Moment bounds for a linear bridge between formally t₂g⁴ and t₂g⁵ ions

The cluster has eight orbitals and 13 electrons, with model parameters in eV:
- ion A: orbitals xz, yz and xy at ε = −22, with xz raised by 1; U = 8, J = 1
- ligand L: orbitals x and y at ε = 0; no interaction
- ion B: orbitals xz, yz and xy at ε = −27, with xz raised by 1; U = 8, J = 1
Each atom has Σ εᵢnᵢ + U Σ nᵢ↑nᵢ↓, plus Kanamori's (U − 5J/2)nᵢnⱼ − 2J Sᵢ·Sⱼ + J(c†ᵢ↑c†ᵢ↓cⱼ↓cⱼ↑ + h.c.) for each pair of its orbitals. The hopping −t Σσ (c†ᵢσ cⱼσ + h.c.) has t = 0.7 for A(xz)–L(x), A(yz)–L(y), B(xz)–L(x) and B(yz)–L(y).

E(S) is this finite model's lowest energy with total spin S, measured from −126 eV, the rounded minimum without hopping. Do high-degree operators on single atoms or bilinears between atoms give the better lower bound?

Bounds are rounded outwards (lower ones down, upper ones up). Gaps and percentages come from the printed numbers, and those marked ≤ are rounded up.

Writing n(s) for n electrons with spin s, the interacting atoms have these lowest energies at and near their fillings:
- A: 3(1/2) at −47.414; 3(3/2) at −50; 4(0) at −50.562; 4(1) at −52; 5(1/2) at −49
- B: 4(0) at −70.562; 4(1) at −72; 5(1/2) at −74; 6(0) at −70

Without hopping, a lowest state has 4(1) on A, 4(0) on L and 5(1/2) on B, at −52 − 74. With it, numerical eigenvectors give E(1/2) ≤ −0.4013 and E(3/2) ≤ −0.3878. For certified lower bounds we minimize ⟨H⟩ over symmetric moments that make ⟨X†Y⟩ positive semidefinite for X and Y in one list for the whole cluster, in a state annihilated by Σnᵢ − 13, by the total Sᶻ − S and S⁺, and by operators that lead to an impossible sector. The list always has 1, c, c† and the bilinears within each atom.

One route adds the bilinears between atoms, which gives the D, Q and G conditions. The other makes each interacting atom's density matrix positive, and adds the spin-½ parts of its cubic operators c†cc and quintic ones c†c†ccc, with adjoints, in which just one orbital, a hopping one, appears an odd number of times. For example, with A's orbitals numbered in order, the commutator of c₁↑ with that atom's energy is −21c₁↑ + 8n₁↓c₁↑ + 5n₂↑c₁↑ + 6n₂↓c₁↑ − S⁻₂c₁↓ + c†₁↓c₂↓c₂↑ + 5n₃↑c₁↑ + 6n₃↓c₁↑ − S⁻₃c₁↓ + c†₁↓c₃↓c₃↑. Sets that were too large or didn't converge for S = 1/2 are left out.

constraints | moments for each S | seconds | E(1/2) ≥ | E(3/2) ≥ | gap/|E(1/2)|
atomic density matrices | 378, 378 | 1.8 | −0.712 | −0.4392 | 77%
those + cubic | 686, 686 | 4.0 | −0.4537 | −0.3886 | 13%
those + cubic + quintic | 3498, 3498 | 296 | −0.4488 | −0.3886 | 12%
DQG | 678, 678 | 3.4 | −0.4034 | −0.3889 | 0.52%
DQG + atomic density matrices | 798, 798 | 9.6 | −0.4034 | −0.3889 | 0.52%

For the doublet, which hopping takes down to −0.401 eV, the atomic route leaves 23 times the gap that DQG does. The trial states put the quartet 13.5 meV above the doublet, and the table proves at least 12.7 meV. These are some uncertified optimal moments for S = 1/2, each rounded on its own, where a hop is Σσ (c†c + h.c.).

mean of | first row | with cubic | DQG | last row | trial state, symmetrized
electrons in A(xz) | 1.000 | 1.016 | 1.030 | 1.029 | 1.029
electrons in A(yz) | 1.217 | 1.106 | 1.049 | 1.049 | 1.048
electrons in A(xy) | 2.000 | 2.000 | 2.000 | 2.000 | 2.000
electrons in L(x) | 1.842 | 1.917 | 1.940 | 1.940 | 1.941
electrons in L(y) | 1.941 | 1.947 | 1.952 | 1.952 | 1.953
electrons in B(xz) | 1.026 | 1.023 | 1.031 | 1.031 | 1.031
electrons in B(yz) | 1.974 | 1.992 | 1.999 | 1.999 | 1.999
electrons in B(xy) | 2.000 | 2.000 | 2.000 | 2.000 | 2.000
spin squared on A | 1.725 | 1.842 | 1.901 | 1.901 | 1.904
spin squared on B | 0.750 | 0.739 | 0.726 | 0.726 | 0.727
hop A(xz)–L(x) | 0.745 | 0.403 | 0.347 | 0.347 | 0.343
hop A(yz)–L(y) | 0.429 | 0.434 | 0.425 | 0.425 | 0.422
hop L(x)–B(xz) | 0.739 | 0.430 | 0.355 | 0.355 | 0.354
hop L(y)–B(yz) | 0.078 | 0.038 | 0.012 | 0.012 | 0.011
spin product of A and B | −0.821 | −0.879 | −0.930 | −0.930 | −0.931

Scaling every hopping changes the comparison as follows.

S | factor | E(S) ≤ | with cubic | gap | DQG | gap
1/2 | 0.25 | −0.025490 | −0.0278 | 9.1% | −0.025501 | ≤0.05%
1/2 | 0.5 | −0.10160 | −0.1122 | 10% | −0.10176 | 0.16%
1/2 | 2 | −1.5548 | −1.829 | 18% | −1.5703 | 1.0%
1/2 | 4 | −5.6864 | −6.324 | 11% | −5.7160 | 0.52%
3/2 | 0.25 | −0.025430 | −0.025431 | ≤0.01% | −0.025438 | ≤0.04%
3/2 | 0.5 | −0.10067 | −0.10070 | ≤0.03% | −0.10077 | 0.099%
3/2 | 2 | −1.3881 | −1.3984 | 0.74% | −1.3921 | 0.29%
3/2 | 4 | −4.3423 | −4.4334 | 2.1% | −4.3441 | 0.041%